Onsager's bound for 59 ions in a round harmonic trap

59 classical point ions move in three dimensions: 25 of kind A (charge q = 1, stiffness s = 1), 30 of kind B (charge q = 1, stiffness s = 4) and 4 of kind C (charge q = 3, stiffness s = 8). A pair at distance r has the energy qq′/r, and the trap gives each particle qsρ²/2, where ρ is its distance from the centre. Enclose the lowest energy E₀.

Bounds are rounded outwards (lower ones down, upper ones up). Percentage gaps come from the printed bounds.

Onsager's idea is to smear each charge over a ball of radius a. By Newton's theorem that can only lower the repulsions, and it adds the self-energy 3q²/(5a). The result is a charged fluid, whose energy is convex in its density, so it can't lie below the fluid's equilibrium.

The fluid. A layer that encloses the charge y balances at ρ³ = y/s, and adds (3/2)(sy²)^(1/3) per unit charge, whose integral is 0.9(sy⁵)^(1/3). Stiffer kinds lie inside, with empty gaps between them.
kind | y | ρ | energy
C | 0 to 12 | 0 to 1.145 | 113.216
B | 12 to 42 | 1.442 to 2.19 | 635.151
A | 42 to 67 | 3.476 to 4.062 | 537.991
The total is 1286.358.

Smearing also raises a particle's trap energy by (3/10)qsa². The two costs are least at a³ = q/s, when the ball has the fluid's density, and then total 0.9q²/a. The table uses the unrounded a.
kind | a | cost each | cost in all
A | 1 | 0.9 | 22.500
B | 0.63 | 1.42866 | 42.860
C | 0.7211 | 11.23245 | 44.930
Subtracting 110.290 gives E₀ ≥ 1176.06.

The best of 300 numerical descents gives 1176.06 ≤ E₀ ≤ 1185.34. Its particles lie at these ρ:
kind | fluid | crystal | 2a | median distance to the nearest particle of any kind
A | 3.48–4.06 | 25 at 3.72–3.73 | 2.00 | 2.09
B | 1.44–2.19 | 30 at 1.77–1.89 | 1.26 | 1.14
C | 0.00–1.14 | 4 at 0.71 | 1.44 | 1.16

Overlapping balls account for 2.0% of the gap (uncertified, from unrounded values): 54 BB pairs within 1.26, the closest at 1.12 (0.1%); 14 BC pairs within 1.35, the closest at 1.19 (under 0.1%) and 6 CC pairs within 1.44, the closest at 1.16 (1.9%). The rest is the smeared crystal's energy above the fluid's. Relative to the correlation energy, 101.0, by which the crystal undercuts the 1286.358 of the fluid, the gap is 9.2%. Other shapes, each at its best size, do no better:
smearing | lower bound | gap
hollow spheres | 1170.5 | 15%
Gaussian clouds | 1172.3 | 13%
balls of one radius, 0.723 | 1173.0 | 12%

By the virial theorem the trap holds a third of E₀, so in any ground state its energy is between 392.02 and 395.12.